Blume–Emery–Griffiths model on the honeycomb lattice, with J₁, J₂, J₃, K₁ and D

The infinite honeycomb lattice consists of the integer points (x, y) with x − y not divisible by 3, with metric R² = x² + xy + y². Each site has a spin S = 0 or ±1, and H = Σ J SᵢSⱼ + Σ K Sᵢ²Sⱼ² + Σ D Sᵢ², counting each pair once, with couplings labelled by symmetry class.

class | R² | example | pairs per site
1 | 1 | (1,0) to (0,1) | 3/2
2 | 3 | (2,0) to (0,1) | 3
3 | 4 | (−1,0) to (1,0) | 3/2

Bound the ground-state energy per site, E₀, for (J₁, J₂, J₃, K₁, D) = (4, 2, 1, −2, 1), (10, 3, 1, 4, 5) and (−8, 5, −2, 5, 1).

With spatial averages Q = ⟨S²⟩, C = ⟨SᵢSⱼ⟩ and X = ⟨Sᵢ²Sⱼ²⟩, the energy per site is E = (3/2)J₁C₁ + 3J₂C₂ + (3/2)J₃C₃ + (3/2)K₁X₁ + DQ. An inequality that holds in every state of a small cluster can be averaged over all the cluster's symmetry images. That makes it a linear constraint on these moments in any configuration, periodic or not. Below, a, b, c, … are the values on a cluster's sites, in order, and brackets give the classes of their pairs. Each step adds a constraint that the last optimum violates, and minimizes E again. The steps were picked from a wider search, with the final certificate known.

For (4, 2, 1, −2, 1), E = Q + 6C₁ + 6C₂ + (3/2)C₃ − 3X₁. Term by term, E ≥ −33/2 at the moments (Q, C₁, C₂, C₃, X₁) = (0, −1, −1, −1, 1).
On the pair a (−1,0), b (1,0) [in class 3], a² + b² + 2ab ≥ 0 in all 3² states, so L₁ = Q + C₃ ≥ 0. It was −1 at the last optimum; now linear programming gives E ≥ −31/2 at (1, −1, −1, −1, 1).
On the triangle a (1,0), b (2,0), c (0,1) [ab, ac in class 1; bc in 2], 2a² + b² + c² + 2ab + 2ac + 2bc − a²b² − a²c² ≥ 0 in all 3³ states, so L₂ = 2Q + 2C₁ + C₂ − X₁ ≥ 0. It was −2; now E ≥ −19/2 at (1, −1/2, −1, −1, 0).
On (1,0), (0,1) [in class 1], −a² − b² + a²b² ≥ −1 in all 3² states, so L₃ = 1 − 2Q + X₁ ≥ 0. It was −1, but (1, 0, −1, −1, 1) still reaches −19/2.
On (2,0), (0,1), (1,2) [all pairs in class 2], ab + ac + bc ≥ −1 in all 3³ states, so L₄ = 1 + 3C₂ ≥ 0. It was −2; now E ≥ −15/2 at (1, −1/3, −1/3, −1, 1).
On (−1,0), (1,0), (0,1) [bc in 1; ac in 2; ab in 3], b² + c² + ab + ac + bc − b²c² ≥ 0 in all 3³ states, so L₅ = 2Q + C₁ + C₂ + C₃ − X₁ ≥ 0. It was −2/3; now E ≥ −13/2 at (1, −1/3, −1/3, −1/3, 1).
On a (1,0), b (2,0), c (0,1), d (2,1), e (0,2), add these lines, whose means follow the arrows:
  2(a² + b² + c²) + d² + e² → 8Q
  2(ab + ac + bd + ce) → 8C₁
  2(ad + ae + bc + de) → 8C₂
  2(be + cd) → 4C₃
  −(a²b² + a²c² + b²d² + c²e²) → −4X₁
Over 3⁵ states the least sum is 0, so L₆ = 2Q + 2C₁ + 2C₂ + C₃ − X₁ ≥ 0. It was −2/3; now E ≥ −11/2 at (1, −1/3, −1/3, 1/3, 1).
The certificate is E + 11/2 = (3/2)L₂ + (1/2)L₄ + (3/2)L₆ + 5(1 − Q), in which no term is negative. From above, a search of periodic cells suggests S = −1 where 4x − y ≡ 1, 2, 4, 11 mod 12; otherwise S = +1 (8-site cell). Per cell SᵢSⱼ sums to −4 over 12, −8 over 24 and 4 over 12 pairs, which matches the optimum, so E₀ = −11/2.
Relative to the ordering energy (a uniformly random configuration’s energy minus this one’s), −2/3 + 11/2 = 29/6, the gap went 228%, 207%, 83%, 83%, 41%, 21%, 0, and dropping one constraint reopens it to 21% (L₂), 21% (L₄) or 21% (L₆). For general couplings the multipliers are (3J₁ − 6J₃)/4 on L₂, (3J₁ + 6K₁)/4 on L₃, (4J₂ − J₁ − 2J₃)/4 on L₄, 3J₃/2 on L₆ and −3K₁ − D on (1 − Q). Varying D alone, the proof holds for D ≤ 6.

For (10, 3, 1, 4, 5), E = 5Q + 15C₁ + 9C₂ + (3/2)C₃ + 6X₁. With L₁ to L₆, E ≥ −5 at (1/2, −3/4, 1/2, −1/2, 0).
On the sites of L₃, ab + a²b² ≥ 0 in all 3² states, so L₇ = C₁ + X₁ ≥ 0. It was −3/4; now E ≥ −13/6 at (2/3, −1/3, −1/3, 1/3, 1/3).
On the centred triangle a (1,−1), b (1,0), c (2,0), d (0,1), add:
  2b² + a² + c² + d² → 5Q
  3(ab + bc + bd) → 9C₁
  2(ac + ad + cd) → 6C₂
Over 3⁴ states the least sum is 0, so L₈ = 5Q + 9C₁ + 6C₂ ≥ 0. It was −5/3; now E ≥ −33/26 at (7/13, −1/13, −1/3, −7/39, 1/13).
On the sites of L₈, add:
  −2b² → −2Q
  ab + bc + bd → 3C₁
  2(ac + ad + cd) → 6C₂
  a²b² + b²c² + b²d² → 3X₁
Over 3⁴ states the least sum is −2, so L₉ = 2 − 2Q + 3C₁ + 6C₂ + 3X₁ ≥ 0. It was −14/13; now E ≥ −6/7 at (2/7, 0, −5/21, −2/21, 0).
On the regular hexagon a (1,0), b (2,0), c (0,1), d (2,1), e (0,2), f (1,2), add:
  a² + b² + c² + d² + e² + f² → 6Q
  2(ab + ac + bd + ce + df + ef) → 12C₁
  2(ad + ae + bc + bf + cf + de) → 12C₂
  2(af + be + cd) → 6C₃
Over 3⁶ states the least sum is 0, so L₁₀ = Q + 2C₁ + 2C₂ + C₃ ≥ 0. It was −2/7; now E ≥ −3/7 at (2/7, 0, −5/21, 4/21, 0).
On the centred triangle a (1,−1), b (1,0), c (2,0), d (0,1) [ab, bc, bd in 1; ac, ad, cd in 2], a² + c² + d² + ab + 2ac + 2ad + bc + bd + 2cd ≥ 0 in all 3⁴ states, so L₁₁ = Q + C₁ + 2C₂ ≥ 0. It was −4/21; now E ≥ −1/4 at (1/2, −1/6, −1/6, 1/6, 1/6).
The certificate is E + 1/4 = (45/8)L₇ + (9/16)L₈ + (1/8)L₉ + (3/2)L₁₀ + (15/16)L₁₁. Take S = −1 where 4x − y ≡ 1, 11 mod 12; S = +1 for 5, 7; otherwise S = 0 (8-site cell). Per cell SᵢSⱼ sums to −2 over 12, −4 over 24 and 2 over 12 pairs, which matches the optimum, so E₀ = −1/4.
Relative to the ordering energy, 6 + 1/4 = 25/4, the gap went 76%, 31%, 16%, 9.7%, 2.9%, 0, and dropping one constraint reopens it to 51% (L₇), 9.0% (L₈), 0.80% (L₉), 8.0% (L₁₀) or 2.9% (L₁₁). The simpler choice of S = 0 everywhere has moments (0, 0, 0, 0, 0), so the certificate's nonzero term is L₉ = 2, and it lies (1/8)·2 = 1/4 above the lower bound.

For (−8, 5, −2, 5, 1), E = Q − 12C₁ + 15C₂ − 3C₃ + (15/2)X₁. With L₁ to L₁₁, E ≥ −20 at (0, 1, −1/3, 1, 0).
On the sites of L₃, the integer N = b−a has ⟨N⟩ = 0 and ⟨N²⟩ = 2Q − 2C₁, so N(N−1) ≥ 0 gives L₁₂ = Q − C₁ ≥ 0. It was −1; now E ≥ −27/2 at (1/2, 1/2, −1/3, 1, 0).
On the sites of L₃, −ab + a²b² ≥ 0 in all 3² states, so L₁₃ = −C₁ + X₁ ≥ 0. It was −1/2; now E ≥ −23/2 at (1, 1, −1/3, 1, 1).
On the sites of L₈, add:
  −2b² → −2Q
  −(ab + bc + bd) → −3C₁
  2(ac + ad + cd) → 6C₂
  a²b² + b²c² + b²d² → 3X₁
Over 3⁴ states the least sum is −2, so L₁₄ = 2 − 2Q − 3C₁ + 6C₂ + 3X₁ ≥ 0. It was −2; now E ≥ −61/8 at (1/4, 1/4, −1/4, 1, 1/4).
On the sites of L₁₁, a² + c² + d² − ab + 2ac + 2ad − bc − bd + 2cd ≥ 0 in all 3⁴ states, so L₁₅ = Q − C₁ + 2C₂ ≥ 0. It was −1/2; now E ≥ −13/2 at (1, 1, 0, 1, 1).
On the sites of L₁₀, add:
  −2(ab + ac + bd + ce + df + ef) → −12C₁
  2(ad + ae + bc + bf + cf + de) → 12C₂
  −2(af + be + cd) → −6C₃
  a²b² + a²c² + b²d² + c²e² + d²f² + e²f² → 6X₁
Over 3⁶ states the least sum is −2, so L₁₆ = 1 − 6C₁ + 6C₂ − 3C₃ + 3X₁ ≥ 0. It was −5; now E ≥ −19/8 at (5/12, 1/36, −7/36, −1/12, 1/36).
On a (0,−1), b (1,−1), c (−1,0), d (1,0), e (2,0), f (−1,1), g (0,1), k (−2,2), l (0,2), add:
  −(ab + ac + de + fk) − 2(bd + cf + gl) − 5(dg + fg) → −20C₁
  6df + 4(bg + cg) + 3(ad + af + dl + fl) + 2(bc + be + ck + eg + gk) → 36C₂
  −(bf + cd) − 2ag → −4C₃
  2(a²b² + a²c² + b²d² + c²f² + d²g² + f²g² + g²l²) + d²e² + f²k² → 16X₁
Over 3⁹ states the least sum is −6, so L₁₇ = 3 − 10C₁ + 18C₂ − 2C₃ + 8X₁ ≥ 0. It was −7/18; now E ≥ −9/4 at (1/2, 1/6, −1/6, −1/6, 1/6).
The certificate is E + 9/4 = (51/28)L₁₃ + (1/4)L₁₄ + (3/2)L₁₅ + (11/14)L₁₆ + (9/28)L₁₇. Take S = −1 where y ≡ 0 mod 4; S = +1 for 2; otherwise S = 0 (8-site cell). Per cell SᵢSⱼ sums to 2 over 12, −4 over 24 and −2 over 12 pairs, which matches the optimum, so E₀ = −9/4.
Relative to the ordering energy, 4 + 9/4 = 25/4, the gap went 284%, 180%, 148%, 86%, 68%, 2.0%, 0, and dropping one constraint reopens it to 9.9% (L₁₃), 1.3% (L₁₄), 8.0% (L₁₅), 55% (L₁₆) or 2.0% (L₁₇). As X₁ = 1/6 + (5/14)L₁₃ − (1/2)L₁₄ − L₁₅ − (5/21)L₁₆ + (5/14)L₁₇, any configuration within ε of E₀ has 1/6 − 2ε ≤ X₁ ≤ 1/6 + (10/9)ε.

The searches whose results were kept took 1 s.